The 6gγ level of ClH¹⁷⁺ at R = 2.5 bohr

An electron in ℝ³ has H = −½Δ − 17/r_A − 1/r_B in atomic units, with A and B fixed 2.5 apart. In ξ = (r_A+r_B)/2.5 and η = (r_B−r_A)/2.5, 6gγ has axial angular momentum m = 4, one node in ξ and no node in η. We enclose the 6gγ eigenvalue E.

Bounds are rounded outwards (lower ones down, upper ones up). Gaps and percentages come from the printed numbers, unless stated otherwise.

At R = 0 the level is the 6g state of charge 18, at −9/2. At large R, 6gγ becomes A's n = 6 parabolic state with n₁ = 1, n₂ = 0, at −289/72.

With E = −(8/25)p², 2r_Ar_B(H−E) splits into
X = −∂(ξ²−1)∂ + 16/(ξ²−1) + p²(ξ²−1) − 45ξ on ξ > 1 and Y = −∂(1−η²)∂ + 16/(1−η²) + p²(1−η²) − 40η on |η| < 1.
Let α be X's second eigenvalue, and β Y's lowest. Both grow with p, and they cancel at the p of 6gγ. So any p and λ with α ≥ λ ≥ −β prove E ≥ −(8/25)p², and the reverse inequalities prove the reverse.

For a lower bound take p = 3.68 and λ = −18, and put ν = 45/2p = 1125/184 and x = 7.36(ξ−1). Expand in Laguerre functions, f = x² e^(−x/2) Σ cₖLₖ⁽⁴⁾(x), whose squared norms go as the binomials C(k+4,4). X is the diagonal 14.72(k+5/2) − ν(ν−1) − 45, plus D†D with D = x d/dx + x/2 − 941/184, minus 58.88/(x+14.72). D†D is a sum of squares that link neighbouring k. The last term is −4 plus more squares, since f²x/(x+14.72) is the minimum of (f−d)² + xd²/14.72 over a second series d with coefficients dₖ. Dropping the squares that reach k ≥ 3 can only lower X + 18. It leaves a diagonal tail ≥ 18.6 and this form, exact in the proof and rounded here:
−25.47c₀² − 53.74c₁² + 59.57c₂² + (3.114c₀ + 5c₁)² + 5(2.114c₁ + 6c₂)² + 4(c₀ − d₀)² + 20(c₁ − d₁)² + 60(c₂ − d₂)² + 1.359(d₀ − d₁)² + 8.152(d₁ − d₂)².
Gaussian elimination, here and below on the exact form, gives the pivots 5.36 (d₀), −14.8 (c₀), 29.2 (d₁), 14.9 (c₁), 63.6 (d₂), 9.52 (c₂). Each negative one counts an eigenvalue under λ, and with one negative pivot, α ≥ −18.

On series Σ (2l+1)uₗPₗ⁽⁴⁾(η) of associated Legendre functions, Y − 18 has the form Σ C(l+4,8)[(2l+1)(l²+l−58)uₗ² + 40(l+5)(uₗ−uₗ₊₁)² + 13.5424(l+5)(l+6)(uₗ−uₗ₊₂)²/(2l+3)]. Dropping the squares that reach l ≥ 10 leaves a tail ≥ 52 and this symmetric 6×6 band matrix:
l | diagonal | to l+1 | to l+2 | pivot
4 | 128.8 | −360 | −110.8 | 129
5 | 2219 | −3600 | −1031 | 1213
6 | 19514 | −19800 | −5363 | 6818
7 | 115586 | −79200 | −20505 | 36281
8 | 459773 | −257400 | – | 194137
9 | 1.060×10⁶ | – | – | 545977
With no negative pivot, β ≥ 18 and E ≥ −(8/25)(3.68)² ≥ −4.334.

For an upper bound keep every square, but set the coefficients with k ≥ 3 or l ≥ 10 to zero, which can only raise α and β. At p = 3.65, λ = −18.4 and ν = 450/73, X + 18.4 gives
−25.94c₀² − 56.68c₁² + 48.97c₂² + (3.164c₀ + 5c₁)² + 5(2.164c₁ + 6c₂)² + 15(1.164c₂)² + 4(c₀ − d₀)² + 20(c₁ − d₁)² + 60(c₂ − d₂)² + 1.370(d₀ − d₁)² + 8.219(d₁ − d₂)² + 28.77d₂²,
with pivots 5.37 (d₀), −14.9 (c₀), 29.3 (d₁), 13.4 (c₁), 92.1 (d₂), −16.5 (c₂), so α < −18.4. Y − 18.4 gives Σ C(l+4,8)[(2l+1)(l²+l−58.4)uₗ² + 40(l+5)(uₗ−uₗ₊₁)² + 13.3225(l+5)(l+6)(uₗ−uₗ₊₂)²/(2l+3)], which is about −129664 at (u₄, u₅, u₆, u₇, u₈, u₉) = (200, 66, 18, 4, 1, 0). So β < 18.4 and E < −4.263.

Keeping N Laguerre and L Legendre terms, and tuning p, gives these bounds on E. The spreads are the distances between the two bounds on α, and on β, at the true p.
N | L | α spread | β spread | lower | upper | gap/(−E) | time
0 | 0 | – | – | −10.6 | none | – | 5 ms
3 | 2 | 0.2 | 35 | −7.89 | −3.91 | 93% | 7 ms
3 | 4 | 0.2 | 9 | −5.11 | −4.26 | 20% | 6 ms
3 | 6 | 0.2 | 0.1 | −4.312 | −4.287 | 0.58% | 8 ms
4 | 8 | 4×10⁻⁵ | 0.0006 | −4.293449 | −4.293397 | 0.0012% | 8 ms
4 | 10 | 4×10⁻⁵ | 1×10⁻⁶ | −4.2934030 | −4.2933995 | 8.2×10⁻⁵% | 8 ms
5 | 10 | 2×10⁻⁷ | 1×10⁻⁶ | −4.29340084 | −4.29340071 | 3.0×10⁻⁶% | 6 ms
The first row, with no squares, solves 14p + 22.5/p − 506.25/p² = 69. With long cuts but one whole group of squares omitted, the bound is −6.52 without 40(1−η) (52% too low), −5.24 without p²(1−η²) (22% too low), −4.97 without D†D (16% too low) and −4.386 without the differences of the dₖ (2.2% too low).

Uncertified, the eigenfunctions of X and Y for 6gγ have ⟨ξ⟩ = 2.035, ⟨ξ²⟩ = 4.599, ⟨η⟩ = 0.527 and ⟨η²⟩ = 0.318. So ⟨1/r_A⟩ = (4/5)(2.035 + 0.527)/(4.599 − 0.318) = 0.479, ⟨1/r_B⟩ = (4/5)(2.035 − 0.527)/(4.599 − 0.318) = 0.282. Their unrounded values give ⟨−½Δ⟩ = 4.13 and, by the virial theorem, dE/dR = 0.067.

Stretching ClH¹⁷⁺ in 6gγ, cuts that reach a gap of 0.01% before rounding give:
R | p | N | L | E
1.2 | 1.8 | 4 | 6 | [−4.4062, −4.4061]
2.5 | 3.7 | 4 | 8 | [−4.2935, −4.2933]
4 | 5.8 | 4 | 10 | [−4.2170, −4.2168]
6 | 8.7 | 4 | 12 | [−4.1607, −4.1605]
10 | 14 | 4 | 15 | [−4.1075, −4.1071]
20 | 29 | 3 | 22 | [−4.0627, −4.0623]